Bose–Hubbard model on the diamond lattice at filling 1

Each site of the infinite diamond lattice holds any number of bosons, n = b†b. A site has 4 neighbours.
H = −Σ_⟨ij⟩ K_ij + Σ u_i, with K_ij = b_i†b_j + h.c. and u = 2n(n − 1).
Bound e, the lowest energy per site at mean density ⟨n⟩ = 1.

Bounds and percentage ranges are rounded outwards (lower ends down, upper ends up). Gaps and other percentages come from the printed numbers.

Anderson's bound writes H as a sum of overlapping cluster Hamiltonians h, each at least its lowest level. A chemical potential handles the density: replacing u by v = u + 0.4n shifts e by 0.4. Each h conserves N = Σ n, so small N can be diagonalized (levels at or near the minimum are rounded down, to certified floors). For the tail of large N, h is bounded by a sum of one-site floors, since ±K_ij ≤ n_i + n_j.
A bond has h = −K₁₂ + ¼(v₁ + v₂). On |1, 1⟩, |2, 0⟩ (symmetrized) it is [0.2, −2; −2, 1.2]. For N = 0…4 the lowest levels are 0, −0.9, −1.3616, −1.346, −0.847. For whole n the floor is 0.5n² − 1.4n ≥ n − 2.8 on each end, so h ≥ N − 5.6, which is at least −0.6 from N = 5 on. So e ≥ −0.4 + 2 × (−1.3616) ≥ −3.124.

For the star of bonds around a site, let h be 0.59u + 0.38n at the centre, plus the mean of 0.41u + 0.9n − 2K over its 4 neighbours. For N = 0…10 the lowest levels are 0, −0.7, −1.096, −1.334, −1.448, −1.4508, −1.345, −1.134, −0.818, −0.4, 0.121. For whole n the floor is 1.18n² − 2.8n ≥ 0.6n − 2.22 on the centre and 0.205n² − 0.48n ≥ 0.6n − 1.395 on each of 4 tips, so h ≥ 0.6N − 7.8, which is at least −1.2 from N = 11 on. The stars add up to H with u replaced by u + 1.28n, so e ≥ −1.28 − 1.4508 ≥ −2.731.

Trial states bound e from above. The best Gutzwiller product of one-site states that was found has probabilities P(0), P(1), … ≈ 0.262, 0.506, 0.202, 0.028, 0.002, <0.001, … with |⟨b⟩| = 0.96. From its unrounded amplitudes, on-site energy 1.181 and hopping −3.688 give e ≤ −2.507. Products of clusters of 2 sites, holding 1/4 of the bonds, give −2.519. Those of 4 sites, holding 3/8 of the bonds, give −2.526.

In the table, a cluster's bonds first have equal weights within a class, each with its share of its ends. Then each u, n and bond gets its own weight. The chemical potential is optimized for every entry. Sectors up to the listed N are certified one by one, on symmetric states, which hold the lowest level by Perron–Frobenius. A double star is a bond and every bond that touches it. Gaps from the reweighted bounds to −2.526 are relative to T = 3.69, the size of the hopping energy in the cluster product.
clusters | sites | N ≤ | states in the largest sector | e ≥ (equal) | e ≥ (reweighted) | gap | seconds
bonds | 2 | 24 | 13 | −3.124 | −3.124 | 16% | 0.06
stars | 5 | 13 | 194 | −2.736 | −2.731 | 5.6% | 0.2
hexagons | 6 | 15 | 1353 | −2.742 | −2.742 | 5.9% | 0.3
double stars | 8 | 19 | 20449 | −2.682 | −2.665 | 3.8% | 3

Once averaged over the lattice's symmetries, a state has the same ⟨n⟩, ⟨u⟩ and ⟨K⟩ throughout each class, and reweighting exploits that. The optimum of the equally weighted double stars has these uncertified averages:
part | averages | its best share of the class's u or K
α: 2 sites of degree 4 | ⟨n⟩ = 1.00, ⟨u⟩ = 1.094 | 0.70
β: 6 sites of degree 1 | ⟨n⟩ = 1.00, ⟨u⟩ = 1.002 | 0.30
1 bond α–α | ⟨K⟩ = 1.79 | 0.29
6 bonds α–β | ⟨K⟩ = 1.88 | 0.71
After reweighting, ⟨u⟩ = 1.070 on sites and ⟨K⟩ = 1.87 on bonds. Leaving the weights of n, of u or of the bonds unoptimized gives −2.665, −2.675 or −2.679. With all weights free, also making equivalent sites agree on every P(n) up to n = 4 adds nothing visible. At the reweighted optimum (−2.665) the 8-site cluster has N = 8, and P(n) ≈ 0.244, 0.533, 0.201, 0.021, 0.001, <0.001, … on a site of degree 4, against 0.259, 0.511, 0.202, 0.026, 0.002, <0.001, … in the cluster product. Thus −2.665 ≤ e ≤ −2.526, and the Gutzwiller bound is too high by 0.51% to 4.3% of T.

With the hopping scaled by s, using reweighted stars:
s | e ≥ | Gutzwiller e ≤ | its largest |⟨b⟩|
1/4 | −0.219 | −0.082 | 0.67
1/2 | −0.929 | −0.755 | 0.89
3/4 | −1.805 | −1.602 | 0.94
5/4 | −3.682 | −3.440 | 0.97
3/2 | −4.646 | −4.391 | 0.98
2 | −6.597 | −6.321 | 0.99
As e is concave in s, the true hopping energy at s = 1 is at least (−6.597 + 2.526)/1 = −4.071 and at most (−2.526 + 0.929)/0.5 = −3.194.